The magnetization curve of the spin-½ Heisenberg J₁–J₂–J₃ chain

Each site n ∈ ℤ has a spin Sₙ of length ½ (ħ = 1), and

H = H₀ − h Sᶻ_total, with H₀ = Σₙ [Sₙ·Sₙ₊₁ + 0.5 Sₙ·Sₙ₊₂ − 0.5 Sₙ·Sₙ₊₃].

Bound M, the ground state's Sᶻ per site, for h ≥ 0.

Bounds on energies, M and h are rounded outwards (lower ones down, upper ones up). Widths come from the printed bounds.

Let e(h) be the ground-state energy per site. At h = 1.4, the translates of

K = 0.18 S₁·S₂ + 0.32 S₂·S₃ + 0.32 S₃·S₄ + 0.18 S₄·S₅ + 0.14 S₁·S₃ + 0.22 S₂·S₄ + 0.14 S₃·S₅ − 0.25 S₁·S₄ − 0.25 S₂·S₅ − 0.16 Sᶻ₁ − 0.32 Sᶻ₂ − 0.44 Sᶻ₃ − 0.32 Sᶻ₄ − 0.16 Sᶻ₅

add up to H. The lowest sectors of K begin at −0.458 for total Sᶻ = −½ (10 states), −0.647 for ½ (10), −0.646 for 3/2 (5) and −0.45 for 5/2 (1). So e(1.4) ≥ −0.647.

Below, L ≤ e comes in the same way from clusters of up to eleven spins, with optimized weights. These are separate certificates, which are not printed, and L(1.4) = −0.609 improves on the bound from K. A matrix-product state with ⟨H₀⟩ ≤ ε and magnetization m (both rounded safely) gives e ≤ U = ε − hm, rounded up. Reversing all spins shows that M ≥ 0 for h > 0. A ground state at h is a trial state at h′, so (h′ − h)M ≤ U(h) − L(h′), and the best h′ on each side gives the last column. A cluster certificate proves M = 0.5 for h > 2.251.

h | ε | m | U | L | proved M
0 | −0.4311 | 0 | −0.4311 | −0.447 | within ±0.070
0.2 | −0.4276 | 0.0242 | −0.4324 | −0.45 | 0 to 0.11
0.4 | −0.4132 | 0.0712 | −0.4416 | −0.459 | 0 to 0.16
0.6 | −0.3689 | 0.1586 | −0.464 | −0.475 | 0.03 to 0.19
0.8 | −0.3638 | 0.1666 | −0.497 | −0.5053 | 0.110 to 0.187
1 | −0.3638 | 0.1666 | −0.5304 | −0.5386 | 0.138 to 0.197
1.2 | −0.3638 | 0.1666 | −0.5637 | −0.5728 | 0.147 to 0.224
1.4 | −0.322 | 0.197 | −0.5978 | −0.609 | 0.15 to 0.28
1.6 | −0.2293 | 0.2591 | −0.6438 | −0.6533 | 0.17 to 0.33
1.8 | −0.1367 | 0.3135 | −0.701 | −0.7104 | 0.23 to 0.38
2 | −0.0239 | 0.3728 | −0.7695 | −0.7751 | 0.29 to 0.43
2.2 | 0.1425 | 0.4518 | −0.8514 | −0.8546 | 0.38 to 0.493
2.4 | 0.25 | 0.5 | −0.95 | −0.95 | 0.5

The trial states stay at m ≈ 1/6 (1/3 of saturation) from h = 0.8 to 1.2, but with U − L up to 0.0091 there, M is held only loosely. The trial state at h = 0.8 has, averaged over n, ⟨Sₙ·Sₙ₊₁⟩ = −0.222, ⟨Sₙ·Sₙ₊₂⟩ = −0.081 and ⟨Sₙ·Sₙ₊₃⟩ = 0.202.

At h = 1, the rows 0.6 and 1.4 give (−0.475 + 0.5304)/0.4 ≤ M ≤ (−0.5304 + 0.609)/0.4. That interval depends on the cluster as follows.

cluster | L(0.6) | L(1.4) | M(1) | width, as a part of saturation | time
S₁…S₄ | −0.562 | −0.669 | 0 to 0.35 | 70% | 0.04 s
S₁…S₅ | −0.53 | −0.647 | 0.001 to 0.30 | 60% | 0.05 s
S₁…S₆ | −0.502 | −0.63 | 0.07 to 0.25 | 36% | 0.07 s
S₁…S₇ | −0.494 | −0.624 | 0.09 to 0.24 | 30% | 0.1 s
S₁…S₈ | −0.487 | −0.618 | 0.10 to 0.22 | 24% | 0.6 s
S₁…S₉ | −0.48 | −0.614 | 0.126 to 0.209 | 17% | 1 s
S₁…S₁₀ | −0.477 | −0.611 | 0.133 to 0.202 | 14% | 3 s
up to 11 spins | −0.475 | −0.609 | 0.138 to 0.197 | 12% | 7 s

The rounded table can't prove an exactly flat plateau, but it limits how wide one can be. A state of magnetization M has ⟨H₀⟩ ≥ L + hM for every row of the first table. To be a ground state it must lie at or below every trial energy, which is possible only between the fields listed here for chosen values of M.

M | ⟨H₀⟩ ≥ | lowest h | highest h
0 | −0.447 | 0 | (−0.4132 + 0.447)/0.0712 ≤ 0.48
1/6 | −0.37194 | (−0.37194 + 0.4132)/(1/6 − 0.0712) ≥ 0.43 | (−0.2293 + 0.37194)/(0.2591 − 1/6) ≤ 1.55
1/4 | −0.2533 | (−0.2533 + 0.3638)/(0.25 − 0.1666) ≥ 1.32 | (−0.1367 + 0.2533)/(0.3135 − 0.25) ≤ 1.84